Do the charges −1, −1.05 and 0.95 bind at masses 1, 0.9 and 4?

In the 3D continuum (ħ = 1), three particles with masses 1, 0.9 and 4 and charges −1, −1.05 and 0.95 have
H = p₁²/2 + 5p₂²/9 + p₃²/8 + 1.05/r₁₂ − 0.95/r₁₃ − 0.9975/r₂₃.
E is the bottom of the spectrum at zero total momentum.

Final and intermediate bounds are rounded outwards (lower ones down, upper ones up), with their coefficients rounded in the safe direction and the masses around a fixed centre up. Percentages come from the printed numbers.

1. The threshold. The atom 13 has reduced mass 0.8 and energy −0.361 and the atom 23 has reduced mass 36/49 and energy −0.3655125, so binding means E < −0.3655125. Far away, particle 1 feels 1/(10r), so any binding has to come from short distances.

2. One exponential. Any state's mean energy bounds E from above. Put r₁₂ = x + y, r₁₃ = x + z, r₂₃ = y + z, with volume r₁₂r₁₃r₂₃ dx dy dz. For the weight exp(−αx − βy − γz), let Π = αβγ. In units of 1/Π³, the overlap (the integral of 1) is 2(α + β + γ)(αβ + αγ + βγ) − 4Π, and the integral of 1/r₁₂ is 2α²β² + (α + β + γ)Π. By parts, ψ = e^(−F) has ⟨p²⟩ = ⟨∇²F⟩/2. Between two exponentials with exponents a, b and a′, b′ at a particle, its p² gives (a + b)(a′ + b′) − (ab′ + a′b)(1 − cos θ), with θ the angle there, and the integral of 1 − cos θ₁ is 4α²(β + γ). Take ψ = exp(−r₁₃/2 − 13r₂₃/2).
ψ² has (α, β, γ) = (1, 13, 14), Π = 182 and overlap 2·28·209 − 4·182 = 10976. 1/r₁₂ gives 2·13² + 5096 = 5434, 1/r₁₃ gives 2·14² + 5096 = 5488 and 1/r₂₃ gives 2·182² + 5096 = 71344.
Then p₁² gives (1/2)·5488 = 2744, p₂² gives (13/2)·71344 = 463736 and p₃² gives (1/2)·5488 + (13/2)·71344 = 466480. The kinetic energy is (1/2)·2744 + (5/9)·463736 + (1/8)·466480 = 2855818/9 and the net attraction is −1.05·5434 + 0.95·5488 + 0.9975·71344 = 70673.54.
Multiplying the exponents by λ gives ⟨H⟩ ≤ 28.9098λ² − 6.43891λ. At λ ≈ 0.1114, E ≤ −6.43891²/(4·28.9098) ≤ −0.35852. That is 1.9% above −0.3655125.

3. Two exponentials. Take ψ = φ + 2χ/3, with φ = exp(r₁₂ − 11r₁₃ − 4r₂₃) and χ = exp(r₁₂ − 3r₁₃ − 11r₂₃).
φ² has (α, β, γ) = (20, 6, 30), Π = 3600 and overlap 2·56·900 − 4·3600 = 86400. 1/r₁₂ gives 2·120² + 201600 = 230400, 1/r₁₃ gives 2·600² + 201600 = 921600 and 1/r₂₃ gives 2·180² + 201600 = 266400.
Then p₁² gives −230400 + 11·921600 = 9907200, p₂² gives −230400 + 4·266400 = 835200 and p₃² gives 11·921600 + 4·266400 = 11203200. The kinetic energy is (1/2)·9907200 + (5/9)·835200 + (1/8)·11203200 = 6818000 and the net attraction is −1.05·230400 + 0.95·921600 + 0.9975·266400 = 899334.
φχ has (α, β, γ) = (12, 13, 29), Π = 4524 and overlap 2·54·881 − 4·4524 = 77052. 1/r₁₂ gives 2·156² + 244296 = 292968, 1/r₁₃ gives 2·348² + 244296 = 486504 and 1/r₂₃ gives 2·377² + 244296 = 528554. The three 1 − cos θ give 24192, 27716 and 84100.
Then p₁² gives 20·77052 + 14·24192 = 1879728, p₂² gives 30·77052 + 15·27716 = 2727300 and p₃² gives 210·77052 − 133·84100 = 4995620. The kinetic energy is (1/2)·1879728 + (5/9)·2727300 + (1/8)·4995620 = 18476899/6 and the net attraction is −1.05·292968 + 0.95·486504 + 0.9975·528554 = 681795.015.
χ² has (α, β, γ) = (4, 20, 28), Π = 2240 and overlap 2·52·752 − 4·2240 = 69248. 1/r₁₂ gives 2·80² + 116480 = 129280, 1/r₁₃ gives 2·112² + 116480 = 141568 and 1/r₂₃ gives 2·560² + 116480 = 743680.
Then p₁² gives −129280 + 3·141568 = 295424, p₂² gives −129280 + 11·743680 = 8051200 and p₃² gives 3·141568 + 11·743680 = 8605184. The kinetic energy is (1/2)·295424 + (5/9)·8051200 + (1/8)·8605184 = 51266240/9 and the net attraction is −1.05·129280 + 0.95·141568 + 0.9975·743680 = 740566.4.
Relative to φ², the other two have the weights (4/3)·(300/377)³ ≈ 0.67185948 and (4/9)·(45/28)³ ≈ 1.8449344. The sums are about 265926.1 for the norm, 19396190 for the kinetic energy and 2723701 for the attraction.
Multiplying the exponents by λ gives ⟨H⟩ ≤ 72.9383λ² − 10.2423λ. At λ ≈ 0.07021, E ≤ −10.2423²/(4·72.9383) ≤ −0.35956.

4. Bazley's lower bound. Since p₃² = (p₁ + p₂)² = 0.016p₁² − 2p₂²/123 + (125/123)(0.984p₁ + p₂)², the kinetic energy is at least that of masses 0.997 and 0.904 around a fixed centre. Without 1.05/r₁₂ the ground state is exp(−0.94715r₁₃ − 0.90174r₂₃), at −0.44989625 − 0.449742825 = −0.899639075, and the next level is 0.33730711875 higher. The bare ground state has ⟨r₁₂⟩ = 3/1.8943 + 3/1.80348 − (3·0.94715² + 7·0.94715·0.90174 + 3·0.90174²)/(2·1.84889³) ≤ 2.369, so by Cauchy–Schwarz 1.05/r₁₂ is at least 1.05/2.369 times its projector. That lifts this one state and leaves the next level where it is.
E ≥ −0.899639075 + min(1.05/2.369, 0.33730711875) ≥ −0.56234.

Result: −0.56234 ≤ E ≤ −0.3655125, the threshold itself. The trial states reach only −0.35956, so they fail to prove binding. Their failure doesn't prove its absence.

Second case. Three particles with masses 1, 0.9 and 4 and charges −1, −1 and 1 have
H = p₁²/2 + 5p₂²/9 + p₃²/8 + 1/r₁₂ − 1/r₁₃ − 1/r₂₃.

1. The threshold. The atom 13 has reduced mass 0.8 and energy −0.4 and the atom 23 has reduced mass 36/49 and energy −18/49, so binding means E < −0.4.

2. One exponential. Take ψ = exp(−6r₁₃ − r₂₃/2).
ψ² has (α, β, γ) = (12, 1, 13), Π = 156 and overlap 2·26·181 − 4·156 = 8788. 1/r₁₂ gives 2·12² + 4056 = 4344, 1/r₁₃ gives 2·156² + 4056 = 52728 and 1/r₂₃ gives 2·13² + 4056 = 4394.
Then p₁² gives 6·52728 = 316368, p₂² gives (1/2)·4394 = 2197 and p₃² gives 6·52728 + (1/2)·4394 = 318565. The kinetic energy is (1/2)·316368 + (5/9)·2197 + (1/8)·318565 = 14344213/72 and the net attraction is −4344 + 52728 + 4394 = 52778.
Multiplying the exponents by λ gives ⟨H⟩ ≤ 22.6702λ² − 6.00568λ. At λ ≈ 0.1325, E ≤ −6.00568²/(4·22.6702) ≤ −0.39774. That is 0.565% above −0.4.

3. Two exponentials. Take ψ = φ + 0.8χ, with φ = exp(r₁₂ − 3r₁₃ − 5r₂₃) and χ = exp(−5r₁₃ − r₂₃).
φ² has (α, β, γ) = (4, 8, 16), Π = 512 and overlap 2·28·224 − 4·512 = 10496. 1/r₁₂ gives 2·32² + 14336 = 16384, 1/r₁₃ gives 2·64² + 14336 = 22528 and 1/r₂₃ gives 2·128² + 14336 = 47104.
Then p₁² gives −16384 + 3·22528 = 51200, p₂² gives −16384 + 5·47104 = 219136 and p₃² gives 3·22528 + 5·47104 = 303104. The kinetic energy is (1/2)·51200 + (5/9)·219136 + (1/8)·303104 = 1667072/9 and the net attraction is −16384 + 22528 + 47104 = 53248.
φχ has (α, β, γ) = (7, 5, 14), Π = 490 and overlap 2·26·203 − 4·490 = 8596. 1/r₁₂ gives 2·35² + 12740 = 15190, 1/r₁₃ gives 2·98² + 12740 = 31948 and 1/r₂₃ gives 2·70² + 12740 = 22540. The three 1 − cos θ give 3724, 2100 and 9408.
Then p₁² gives 10·8596 + 5·3724 = 104580, p₂² gives 4·8596 + 2100 = 36484 and p₃² gives 48·8596 − 28·9408 = 149184. The kinetic energy is (1/2)·104580 + (5/9)·36484 + (1/8)·149184 = 820862/9 and the net attraction is −15190 + 31948 + 22540 = 39298.
χ² has (α, β, γ) = (10, 2, 12), Π = 240 and overlap 2·24·164 − 4·240 = 6912. 1/r₁₂ gives 2·20² + 5760 = 6560, 1/r₁₃ gives 2·120² + 5760 = 34560 and 1/r₂₃ gives 2·24² + 5760 = 6912.
Then p₁² gives 5·34560 = 172800, p₂² gives 6912 and p₃² gives 5·34560 + 6912 = 179712. The kinetic energy is (1/2)·172800 + (5/9)·6912 + (1/8)·179712 = 112704 and the net attraction is −6560 + 34560 + 6912 = 34912.
Relative to φ², the other two have the weights 1.6·(256/245)³ ≈ 1.825331 and 0.64·(32/15)³ ≈ 6.213784. The sums are about 69136.22 for the norm, 1052031 for the kinetic energy and 341915.5 for the attraction.
Multiplying the exponents by λ gives ⟨H⟩ ≤ 15.2168λ² − 4.94553λ. At λ ≈ 0.1625, E ≤ −4.94553²/(4·15.2168) ≤ −0.40183.

4. Bazley's lower bound. Since p₃² = (p₁ + p₂)² = 0.198p₁² − 99p₂²/401 + (500/401)(0.802p₁ + p₂)², the kinetic energy is at least that of masses 0.953 and 0.953 around a fixed centre. Without 1/r₁₂ the ground state is exp(−0.953r₁₃ − 0.953r₂₃), at −0.4765 − 0.4765 = −0.953, and the next level is 0.357375 higher. The bare ground state has ⟨r₁₂⟩ = 35/(16·0.953) ≤ 2.296, so by Cauchy–Schwarz 1/r₁₂ is at least 1/2.296 times its projector.
E ≥ −0.953 + min(1/2.296, 0.357375) ≥ −0.59563.

Result: −0.59563 ≤ E ≤ −0.40183. The system is bound by at least 0.40183 − 0.4 = 0.00183, or about 0.46% of the atom's binding energy, which step 2's state missed. A large basis gives −0.40546 (uncertified), so the proof finds about 34% of the binding.
Step 3's state has ⟨1/r₁₂⟩ ≤ 0.200, ⟨1/r₁₃⟩ ≈ 0.695 and ⟨1/r₂₃⟩ ≈ 0.308. So it stays below −0.4 while the coefficient of 1/r₁₂ is under 1 + 0.00183/0.200 ≥ 1.0091.